Two-dimensional BN¹¹⁺ at a bond length of 0.05: a short moment bootstrap, with its complete proof

An electron moves in the xz plane around two fixed nuclei on the z axis: A, of charge 7, at z = −0.025, and B, of charge 5, at z = 0.025. Its distances are a from A and b from B. E is the ground-state energy. In atomic units, without the constant Coulomb energy between A and B,
  H = −∇²/2 + V, with V = −7/a − 5/b.
A large variational calculation gives E ≈ −210.706 (computed), and the continuum starts at 0. The task is to bound E from below without a basis set, by a proof that can be checked by hand.

Use the elliptic coordinates λ = 20(a + b) and μ = 20(a − b), and let p = λ² − μ², so that λ ≥ 1, −1 ≤ μ ≤ 1 and V = 80μ/p − 480λ/p. The lowest state is unique and has no nodes, so it is a function of λ and μ. With Δ = ∇²,
  |∇λ|² = 1600(λ² − 1)/p, |∇μ|² = 1600(1 − μ²)/p, ∇λ·∇μ = 0, Δλ = 1600λ/p, Δμ = −1600μ/p.

Let ψ be the lowest state, ⟨X⟩ the mean of X with weight |ψ|², and g = ∇ ln ψ. For any function f, ⟨f(H − E)⟩ = 0, which after integrating by parts reads
  ⟨f|g|²/2 + f(V − E) − Δf/4⟩ = 0.
For any vector field Y, integrating by parts gives
  ⟨Y·g + div Y/2⟩ = 0,
where div(h∇v) = ∇h·∇v + hΔv. Here Y and ∇f must stay bounded near the charges, have no jumps, and grow at most like a power, so that no boundary term is left. The bootstrap keeps a few of these identities, forgets that they come from a wave function, and allows any probability distribution of the configuration and of g that satisfies them. The bound is the lowest energy of any allowed distribution. An identity that this distribution already satisfies can't improve it alone. One that it violates may not either, if other distributions tie with it. To prove a bound, add the identities with multipliers, so that f and Y become sums. Completing the square in g gives
  ⟨f(V − E) − Δf/4 + div Y/2 − |Y|²/(2f)⟩ ≤ 0, provided that f ≥ 0.
So if the function in these brackets is nowhere negative with E₀ in place of E, then (E − E₀)⟨f⟩ ≥ 0, and E ≥ E₀. “Proved” means that this was verified rigorously for all configurations by Bernstein subdivision. Proved bounds are rounded outwards. Limits are for ε → 0⁺, and a vanishing probability can still add to a mean that is large there. The distributions are rounded, so they meet even the kept identities only to within about 3% of their terms.

Each round scans a list of 18 simple identities for single additions, taking each f with its matching Y. It also looks for groups, by adding all the identities up to some degree and, if they gain, dropping the least useful in turn. It sets aside additions that gain too little, are numerically doubtful, or would bring more than 6 new identities or 12 in all. Of the rest it keeps the one with the largest estimate of ln(old gap/new gap)/(n + 1), even if another has a better bound. Here n is the number of identities added, and the gap is to the computed E. Any other additions shown are picked afterwards, and only if their bounds are worse and don't nearly tie. The tests on the distributions also come afterwards, and play no part in the choice.

Start with (1) and (2):
  (1) f = 1: ⟨|g|²⟩/2 + 80⟨μ/p⟩ − 480⟨λ/p⟩ − E = 0.
  (2) Y = ∇λ: ⟨∇λ·g⟩ + 800⟨λ/p⟩ = 0.
With f = 1 and Y = 0.7∇λ, E ≥ −392 is proved.
The allowed distribution with the lowest energy is about this one (computed), which no wave function has:
  probability 1 at λ = 1/ε + 1, μ = 0 (far away, in the midplane), with g = −0.7∇λ
  probability 2.8ε at λ = 1, μ = ε − 1 (at A), with g = −0.7∇λ

Round 1. Some of the candidate identities, tested on this distribution with E = −392:
  (3) f = μ: ⟨μ|g|²⟩/2 + 400⟨μ/p⟩ − 480⟨λμ/p⟩ + 80⟨μ²/p⟩ − E⟨μ⟩ = 0.
    Here the left side is 0 − 560 + 672 + 112 + 0 ≈ 224.
  (4) Y = μ∇λ: ⟨μ∇λ·g⟩ + 800⟨λμ/p⟩ = 0.
    Here the left side is 0 − 1120 ≈ −1120.
  (5) Y = μ∇μ: ⟨μ∇μ·g⟩ + 800⟨1/p⟩ − 1600⟨μ²/p⟩ = 0.
    Here the left side is 0 + 1120 − 2240 ≈ −1120.
  (6) Y = ∇μ: ⟨∇μ·g⟩ − 800⟨μ/p⟩ = 0.
    Here the left side is 0 + 1120 ≈ 1120.
  (7) f = λ: ⟨λ|g|²⟩/2 − 400⟨λ/p⟩ − 480⟨λ²/p⟩ + 80⟨λμ/p⟩ − E⟨λ⟩ = 0.
    Here the left side tends to +∞.
  (8) Y = λ∇λ: ⟨λ∇λ·g⟩ + 1600⟨λ²/p⟩ − 800⟨1/p⟩ = 0.
    Here the left side tends to −∞.
Adding identities to those kept so far would give (computed):
  (3) and (4): E ≥ −307
  (5): E ≥ −245
  (5) and (6): E ≥ −220
  (7) and (8): E ≥ −367
  (6): E ≥ −288
Keep (5) and (6). The optimum is near f = 1 and Y = 0.491∇λ + (0.107 − 0.129μ)∇μ. To more digits, its bound is −219.7.
The search goes on, and adds identities in two more rounds. A short proof is then sought for each round in turn, from the last back, and this is the latest round that gives one. The best bound proved along the way, by Bernstein subdivision, is E ≥ −211.95, with f = 1 + 0.004λ² + 0.0295μ² and Y = (0.46445 + 0.0196λ + 0.013μ²)∇λ + (0.1096 − 0.1001μ − 0.006μ²)∇μ.

No short proof is found for E₀ = −220, so settle for E₀ = −223. Try larger and larger scales for the multipliers, rounding them to whole numbers one at a time and optimizing the rest again. The shortest proof found has f = 40 and Y = 20∇λ + (4 − 5μ)∇μ. Then
  Δf = 0
  div Y = −1600(5 − 20λ + 4μ − 10μ²)/p
  |Y|² = 640000(λ² − 1)/p + 1600(1 − μ²)(4 − 5μ)²/p
  U = f(V − E₀) − Δf/4 + div Y/2 = 40(223p − 20(5 + 4λ − 10μ²))/p
No term of f is negative, so it remains to show that 2fU ≥ |Y|². Multiply by D = λ² − μ², which is positive:
  2DU = −8000 − 6400λ + 17840λ² − 1840μ²
  D|Y|² = −614400 − 64000μ + 640000λ² + 14400μ² + 64000μ³ − 40000μ⁴
  N = D(2fU − |Y|²) = 294400 − 256000λ + 64000μ + 73600λ² − 88000μ² − 64000μ³ + 40000μ⁴
Put λ = 1 + w and μ = 2v − 1, with 0 ≤ v ≤ 1 and w ≥ 0. Then
  N = 64000 − 224000v − 108800w + 1376000v² + 73600w² − 1792000v³ + 640000v⁴
    Its terms come closest to cancelling near v = 1, w = 0.75, so try simple squares, including some that are small there, and choose among them by linear programming:
    = 10800(1 − 7v)²(1 − v) + 13600(3 − 4w)²/3 + 569400v²(1 − v)² + 12400(1 − v)⁵ + 2200v² + 3200w²/3 + 8600v⁴ + 12400v⁵
In the final forms, every term is a product of squares and of factors that are nonnegative in the allowed ranges, so N ≥ 0 everywhere, and E ≥ −223.